The anatomy of a DQG certificate for H₃SiBr with Si–Br at 3.8 Å, (8e, 8o)

The model geometry is C3v, with these bond lengths in Å: Si–Br 2.22; each Si–H 1.49. Angle: H1–Si–H2 110°. From there Si–Br is set to 3.8 Å, the pieces moving rigidly. H is the Coulomb Hamiltonian of 8 electrons in the 8 natural orbitals of a ¹A′ CASSCF/cc-pVDZ solution, with 22 inner orbitals (16 a′, 6 a″) kept full. This finite model is defined by its integrals in double precision, and its lower bounds say nothing about the continuum.

Orbitals (Cs labels; main atomic weights):
1 (a′): σ(Si–H); Si 3s 51%, H 1s 45%
2 (a′): σ(Si–H1); Si 3p 41%, H1 1s 38%
3 (a″): σ(Si–H2, Si–H3); H2/H3 1s 57%, Si 3p 41%
4 (a′): σ(Si–Br); Br 4p 61%, Si 3p 31%
5 (a′): σ*(Si–Br); Si 3p 47%, Br 4p 39%
6 (a′): σ*(Si–H); H 1s 48%, Si 3s 33%
7 (a′): σ*(Si–H1); Si 3p 54%, H1 1s 27%
8 (a″): σ*(Si–H2, Si–H3); Si 3p 54%, H2/H3 1s 41%

The determinant Φ with occupations |22220000⟩ lies at −2862.9399 hartree. E is H's lowest singlet eigenvalue, in millihartree (mEh) from there, and −E will be called the correlation energy. Which spin and symmetry blocks of the D, Q and G conditions carry the lower bound, and which squares hold its slack?

Energy bounds are rounded outwards (lower ones down, upper ones up). The gaps and percentages that follow come from the printed numbers, except the channels' shares in Φ and Ψ, which are rounded to add up to 100%.

⟨H⟩ is linear in the one- and two-electron density matrices (the moments), so its minimum under conditions that every state obeys is a lower bound, here certified in interval arithmetic. The minimizing moments are called the optimum. With annihilators a, occupations n = a†a and their total N, ⟨B†B⟩ ≥ 0 for any linear combination B of monomials aa (D), a†a† (Q) or a†a (G). For aaa (T1) or a†aa (T2), the three-electron terms cancel in ⟨B†B + BB†⟩ ≥ 0. T2′ is ⟨B†B + CC†⟩ ≥ 0, where C is of type a†aa and B adds single annihilators to it. The moments are spin-invariant, and obey the sum rules ⟨X(N − 8)⟩ = ⟨XS_z⟩ = 0 for X = 1 or a†a. So the 8 electrons form 10 singlet and 18 triplet pairs, as do the 8 holes. The singlet operators are P(p,q) = (a_p↑a_q↓ + a_q↑a_p↓)/√2, P(p,p) = a_p↑a_p↓ and C(p,q) = (a†_p↑a_q↑ + a†_p↓a_q↓)/√2, and the triplets are represented by R(p,q) = a_p↑a_q↑ and M(p,q) = a†_p↑a_q↓. Each condition thus splits into a singlet and a triplet channel, which are matrices with a row for each operator.

Full CI (924 ¹A′ functions) gives a state Ψ with the leading weights |22220000⟩ 0.784, |22202000⟩ 0.182, |11220110⟩ 0.0028, |12120101⟩ 0.0028, |20220020⟩ 0.0025, |22020002⟩ 0.0025 and occupations 1.985, 1.974, 1.974, 1.622, 0.381, 0.026, 0.019, 0.019. Ψ proves E ≤ −108.1906 and is numerically exact, so a lower bound's gap to that is its own slack. DQG gives E ≥ −119.61 in 0.4 s, a gap of 11.4194 mEh, or 11% of the correlation energy.

The multipliers found write H − L = Σ w B†B, with L the bound and w ≥ 0 in mEh, up to the sum rules and the spin average. So in Φ the squares add up to −L = 119.61 mEh. These are the largest, with the leading terms of each normalized B (all such details are uncertified).
block | terms of B that annihilate Φ | its other terms | w | ⟨B†B⟩ in Φ | product
Q singlet A′ | 0.58 P†(1,1) + 0.52 P†(4,4) − 0.39 P†(4,5) + … | 0.28 P†(5,5) + 0.05 P†(7,7) + 0.05 P†(8,8) + 0.05 P†(6,6) + … | 292 | 0.085 | 24.8
G singlet A′ | 0.43 C(5,5) − 0.36 C(4,5) − 0.35 C(1,6) + … | 0.45 C(4,4) − 0.19 C(5,4) − 0.16 C(1,1) − 0.15 C(2,2) − 0.15 C(3,3) + … | 300 | 0.039 | 11.7
Q singlet A′ | 0.57 P†(4,5) + 0.54 P†(1,1) − 0.40 P†(4,4) + … | −0.17 P†(5,5) + 0.05 P†(6,6) + 0.05 P†(7,7) + 0.05 P†(8,8) | 303 | 0.036 | 10.9
G singlet A′ | 0.63 C(4,5) + 0.46 C(1,4) + 0.37 C(1,5) + … | 0.29 C(5,4) + 0.10 C(1,1) − 0.06 C(2,2) − 0.06 C(3,3) + … | 110 | 0.086 | 9.46
That is 48% of the sum.

In Ψ they add up to the gap, and the bound would be exact if every B annihilated Ψ. These are the largest there.
block | terms of B that annihilate Φ | its other terms | w | ⟨B†B⟩ in Ψ | product
G triplet A′ | 0.57 M(1,6) + 0.53 M(2,7) + 0.53 M(3,8) + … | −0.07 M(7,2) − 0.07 M(8,3) − 0.06 M(6,1) + 0.04 M(6,4) − 0.02 M(5,4) | 588 | 0.0012 | 0.706
D singlet A′ | 0.67 P(7,7) + 0.67 P(8,8) + 0.22 P(6,6) + … | 0.08 P(1,1) + 0.06 P(2,2) + 0.06 P(3,3) + 0.06 P(4,4) + 0.03 P(1,4) | 229 | 0.0030 | 0.687
G singlet A′ | 0.40 C(6,7) + 0.39 C(1,2) − 0.38 C(2,6) + … | −0.24 C(2,2) + 0.24 C(3,3) − 0.04 C(6,2) + … | 913 | 0.00054 | 0.493
G singlet A″ | 0.40 C(6,8) + 0.39 C(1,3) − 0.38 C(3,6) + … | −0.04 C(6,3) − 0.03 C(7,3) − 0.03 C(8,2) + 0.01 C(8,4) − 0.01 C(5,3) + … | 913 | 0.00054 | 0.493
That is 21% of the sum.

Each channel's share of those two sums, over all its squares before rounding, and the bound without it:
channel | rows | in Φ | in Ψ | E ≥ without it | factor on the gap
D singlet | 36 | 12% | 14% | −123.09 | ×1.30
D triplet | 28 | < 1% | 5% | −120.06 | ×1.04
Q singlet | 36 | 36% | 16% | −126.52 | ×1.61
Q triplet | 28 | < 1% | 1% | −119.66 | ×1.00
G singlet | 64 | 34% | 38% | −175.2 | ×5.87
G triplet | 64 | 18% | 26% | −126.91 | ×1.64

Without the G singlet, the optimum violates G, for example on orbitals 3 [σ(Si–H2, Si–H3)], 4 [σ(Si–Br)], 5 [σ*(Si–Br)] and 8 [σ*(Si–H2, Si–H3)]. Take B₁ = a†₅↑a₄↑, B₂ = a†₄↓a₅↓ and B₃ = a†₃↑a₈↑.
rounded mean of | Ψ | optimum
B₁†B₁ = n₄↑(1−n₅↑) = n₄↑ − n₄↑n₅↑ | 0.809 | 0.792
B₂†B₂ = (1−n₄↓)n₅↓ = n₅↓ − n₄↓n₅↓ | 0.188 | 0.203
B₃†B₃ = (1−n₃↑)n₈↑ = n₈↑ − n₃↑n₈↑ | 0.006 | 0.022
B₁†B₂ = a†₄↑a₅↑a†₄↓a₅↓ = a†₄↑a†₄↓a₅↓a₅↑ | −0.388 | −0.395
B₁†B₃ = a†₄↑a₅↑a†₃↑a₈↑ = −a†₃↑a†₄↑a₈↑a₅↑ | −0.002 | −0.120
B₂†B₃ = a†₅↓a₄↓a†₃↑a₈↑ = −a†₃↑a†₅↓a₈↑a₄↓ | 0.001 | −0.027
For B = B₁ + 2B₂ + 2B₃, the last column gives ⟨B†B⟩ = 0.792 + 4×0.203 + 4×0.022 − 4×0.395 − 4×0.120 − 8×0.027 = −0.584, against 0.033 in Ψ.

Without the G triplet, the optimum violates G, for example on orbitals 2 [σ(Si–H1)], 4 [σ(Si–Br)], 5 [σ*(Si–Br)] and 7 [σ*(Si–H1)]. Take B₁ = a†₅↑a₄↓, B₂ = a†₄↑a₅↓ and B₃ = a†₂↑a₇↓.
rounded mean of | Ψ | optimum
B₁†B₁ = n₄↓(1−n₅↑) = n₄↓ − n₄↓n₅↑ | 0.8085 | 0.8076
B₂†B₂ = (1−n₄↑)n₅↓ = n₅↓ − n₄↑n₅↓ | 0.1879 | 0.1894
B₃†B₃ = (1−n₂↑)n₇↓ = n₇↓ − n₂↑n₇↓ | 0.0056 | 0.0102
B₁†B₂ = a†₄↓a₅↑a†₄↑a₅↓ = −a†₄↑a†₄↓a₅↓a₅↑ | 0.3884 | 0.3898
B₁†B₃ = a†₄↓a₅↑a†₂↑a₇↓ = −a†₂↑a†₄↓a₇↓a₅↑ | 0.0065 | 0.0410
B₂†B₃ = a†₅↓a₄↑a†₂↑a₇↓ = −a†₂↑a†₅↓a₇↓a₄↑ | 0.0037 | 0.0104
For B = B₁ − 2B₂ − B₃, the last column gives ⟨B†B⟩ = 0.8076 + 4×0.1894 + 0.0102 − 4×0.3898 − 2×0.0410 + 4×0.0104 = −0.0242, against 0.0139 in Ψ.

Without the Q singlet, the optimum violates Q, for example on orbitals 2 [σ(Si–H1)], 4 [σ(Si–Br)] and 5 [σ*(Si–Br)]. Take B₁ = a†₄↑a†₅↓ and B₂ = a†₂↑a†₂↓.
rounded mean of | Ψ | optimum
B₁†B₁ = (1−n₄↑)(1−n₅↓) = 1 − n₄↑ − n₅↓ + n₄↑n₅↓ | 0.001 | 0.006
B₂†B₂ = (1−n₂↑)(1−n₂↓) = 1 − n₂↑ − n₂↓ + n₂↑n₂↓ | 0.008 | 0.004
B₁†B₂ = a₅↓a₄↑a†₂↑a†₂↓ = a†₂↑a†₂↓a₅↓a₄↑ | 0.000 | −0.022
In the last column the cross term's size exceeds the Cauchy–Schwarz limit √(0.006×0.004) = 0.005. For B = B₁ + B₂, ⟨B†B⟩ = 0.006 + 0.004 − 2×0.022 = −0.034, against 0.009 in Ψ.

Without the D singlet, the optimum violates D, for example on orbitals 4 [σ(Si–Br)], 5 [σ*(Si–Br)] and 7 [σ*(Si–H1)]. Take B₁ = a₇↓a₇↑ and B₂ = a₅↓a₄↑.
rounded mean of | Ψ | optimum
B₁†B₁ = n₇↑n₇↓ | 0.004 | 0.007
B₂†B₂ = n₄↑n₅↓ | 0.003 | 0.006
B₁†B₂ = a†₇↑a†₇↓a₅↓a₄↑ | 0.000 | −0.019
In the last column the cross term's size exceeds the Cauchy–Schwarz limit √(0.007×0.006) = 0.006. For B = B₁ + B₂, ⟨B†B⟩ = 0.007 + 0.006 − 2×0.019 = −0.025, against 0.007 in Ψ.

Without the D triplet, the optimum violates D, for example on orbitals 2 [σ(Si–H1)], 3 [σ(Si–H2, Si–H3)], 7 [σ*(Si–H1)] and 8 [σ*(Si–H2, Si–H3)]. Take B₁ = a₈↑a₃↑ and B₂ = a₇↑a₂↑.
rounded mean of | Ψ | optimum
B₁†B₁ = n₃↑n₈↑ | 0.0035 | 0.0011
B₂†B₂ = n₂↑n₇↑ | 0.0035 | 0.0011
B₁†B₂ = a†₃↑a†₈↑a₇↑a₂↑ | −0.0016 | −0.0020
In the last column the cross term's size exceeds the Cauchy–Schwarz limit √(0.0011×0.0011) = 0.0011. For B = B₁ + B₂, ⟨B†B⟩ = 0.0011 + 0.0011 − 2×0.0020 = −0.0018, against 0.0038 in Ψ.

Dropping a single symmetry block of G gives these lower bounds, and factors on the gap.
symmetry | rows | singlet | triplet
A′ | 40 | −173.9 (×5.75) | −126.42 (×1.60)
A″ | 24 | −124.56 (×1.43) | −121.30 (×1.15)

Adding three-index channels to DQG, one at a time:
added | rows | E ≥ | gap closed | seconds
T1 doublet | 168 | −110.91 | 76% | 0.8
T1 quartet | 56 | −118.34 | 11% | 0.4
T2′ doublet | 520 | −108.3480 | 99% | 4.8
T2′ quartet | 224 | −111.29 | 73% | 1.1
all four | 968 | −108.3475 | 99% | 6.0